Bounds on He₆¹⁰⁺ (centred pentagon, R = 1.25 bohr) carried over from other molecules

Two electrons move in the continuum around fixed nuclei: He(2), He(3), He(4), He(5) and He(6) go round a regular pentagon, at a distance R from He(1) at its centre, where R = 1.25. In atomic units Ĥ = h₁ + h₂ + 1/r₁₂, with h = −∇²/2 − 2/r_He(1) − 2/r_He(2) − 2/r_He(3) − 2/r_He(4) − 2/r_He(5) − 2/r_He(6). Energies omit the nuclear repulsion, 5·4/1.25 + 5·4/1.4695 + 5·4/2.3776 ≈ 38.022. The point group is D5h, with He(1) at (0, 0, 0) and He(2) at (1.25, 0, 0) and the others placed by symmetry. How well do certified results for other charges and sizes bound the energy E of its lowest singlet and triplet, with no new integral?

Bounds are rounded outwards (lower ones down, upper ones up), with L/κ and its weighted sum rounded down and the cost of missing charge up. Percentages come from the printed numbers.

Let another molecule have the certified lower bound L, and fit on some of these centres when enlarged κ times. Scaling gives κT − ΣZ/r + 1/r₁₂ ≥ L/κ with its charges Z, where T is the kinetic energy. Averaging over equivalent placings shares those charges out. From a library of solved molecules of comparable charge and size, a linear program picks some, with weights w that use no more repulsion than Ĥ has (Σw ≤ 1), and leave a share t = 1 − Σwκ ≥ 0 of T. If charges totalling z are missing once w is rounded down, they and tT are bounded like a hydrogenic atom, which costs z²/t for singlets and 5z²/(8t) for triplets. Then E is at least Σ wL/κ less that cost. Each row names a molecule, its charges and the centres that it is put on, and κ is the first two centres' distance here over that in the molecule (rounded up if irrational). The linear program is run with molecules of up to two, five and then six centres, and a run is left out if it closes under a tenth of the remaining gap to the direct upper bound below.

singlets of diatomics | L | κ | Z at He(1) | Z at He(2) | L/κ | w
Ne₂¹⁸⁺ (10, 10) on He(2), He(4) | −115.216 | 2.377641/1.25 ≈ 1.90212 | 0 | 4 | −60.573 | 0.31
Be₂⁶⁺ (4, 4) on He(2), He(3) | −18.805 | 1.469463/2.5 ≈ 0.58779 | 0 | 1.6 | −31.993 | 0.223
C₂¹⁰⁺ (6, 6) on He(1), He(2) | −43.354 | 1.25/1.5 = 5/6 | 6 | 1.2 | −52.025 | 0.333
weighted sum |  | 0.99823437 | 1.998 | 1.9964 | −43.2364 | 0.866

With z = 0.002 + 5·0.0036 and t = 0.00176563, E ≥ −43.2364 − 0.2266 = −43.4630.

singlets of up to six centres | L | κ | Z at He(1) | Z at He(2) | L/κ | w
Ne₂¹⁸⁺ (10, 10) on He(1), He(2) | −115.216 | 1.25/1.25 = 1 | 10 | 2 | −115.216 | 1/9
He₅H⁹⁺ (1, 2, 2, 2, 2, 2) on He(1), He(2), He(3), He(4), He(5), He(6) | −15.971 | 1.25/1.25 = 1 | 1 | 2 | −15.971 | 8/9
weighted sum |  | 1 | 2 | 2 | −26.9983 | 1

No charge is missing, so E ≥ −26.9983. From above, the library's best singlet trial function for this shape, that of He₅H⁹⁺ (1, 2, 2, 2, 2, 2) on He(1), He(2), He(3), He(4), He(5), He(6), with κ = 1, has T ≤ 3.094, 1/r₁₂ ≤ 0.804 and Σ1/r ≥ 2.551 at He(1) and 1.731 at He(2)/He(3)/He(4)/He(5)/He(6), so E ≤ 3.094 + (0.804 − 2·2.551 − 10·1.731) ≤ −18.514.

triplets of diatomics | L | κ | Z at He(1) | Z at He(2) | L/κ | w
Ne₂¹⁸⁺ (10, 10) on He(2), He(4) | −115.216 | 2.377641/1.25 ≈ 1.90212 | 0 | 4 | −60.573 | 0.3
BeLi⁵⁺ (4, 3) on He(1), He(2) | −14.909 | 1.25/2.5 = 0.5 | 4 | 0.6 | −29.818 | 0.255
Be₂⁶⁺ (4, 4) on He(2), He(3) | −18.805 | 1.469463/2.5 ≈ 0.58779 | 0 | 1.6 | −31.993 | 0.281
C₂¹⁰⁺ (6, 6) on He(1), He(2) | −43.352 | 1.25/1.5 = 5/6 | 6 | 1.2 | −52.023 | 0.163
weighted sum |  | 299741497/300000000 | 1.998 | 1.9982 | −43.2453 | 0.999

With z = 0.002 + 5·0.0018 and t = 258503/300000000, E ≥ −43.2453 − 0.0878 = −43.3331.

triplets of up to six centres | L | κ | Z at He(1) | Z at He(2) | L/κ | w
Ne₂¹⁸⁺ (10, 10) on He(1), He(2) | −115.216 | 1.25/1.25 = 1 | 10 | 2 | −115.216 | 1/9
He₅H⁹⁺ (1, 2, 2, 2, 2, 2) on He(1), He(2), He(3), He(4), He(5), He(6) | −15.187 | 1.25/1.25 = 1 | 1 | 2 | −15.187 | 8/9
weighted sum |  | 1 | 2 | 2 | −26.3014 | 1

No charge is missing, so E ≥ −26.3014. From above, the library's best triplet trial function for this shape, that of He₅H⁹⁺ (1, 2, 2, 2, 2, 2) on He(1), He(2), He(3), He(4), He(5), He(6), with κ = 1, has T ≤ 4.112, 1/r₁₂ ≤ 0.588 and Σ1/r ≥ 2.180 at He(1) and 1.770 at He(2)/He(3)/He(4)/He(5)/He(6), so E ≤ 4.112 + (0.588 − 2·2.180 − 10·1.770) ≤ −17.360.

Solving this system directly shows the losses. In brackets is each bound's distance from the direct upper bound, relative to the ionization energy (the ion's ground energy, from a separate trial function, less this level's upper bound: −10.072 + 18.979 = 8.907 for ¹A₁′, −10.072 + 17.646 = 7.574 for ³E₁′):

spin | direct enclosure | direct, without electron repulsion | carried lower bounds | carried upper bound
singlet | [−18.980662, −18.979937] | −20.146 (13%) | −43.4630 (275%), −26.9983 (90%) | −18.514 (5.2%)
triplet | [−17.64870, −17.64686] | −18.364 (9.5%) | −43.3331 (339%), −26.3014 (114%) | −17.360 (3.8%)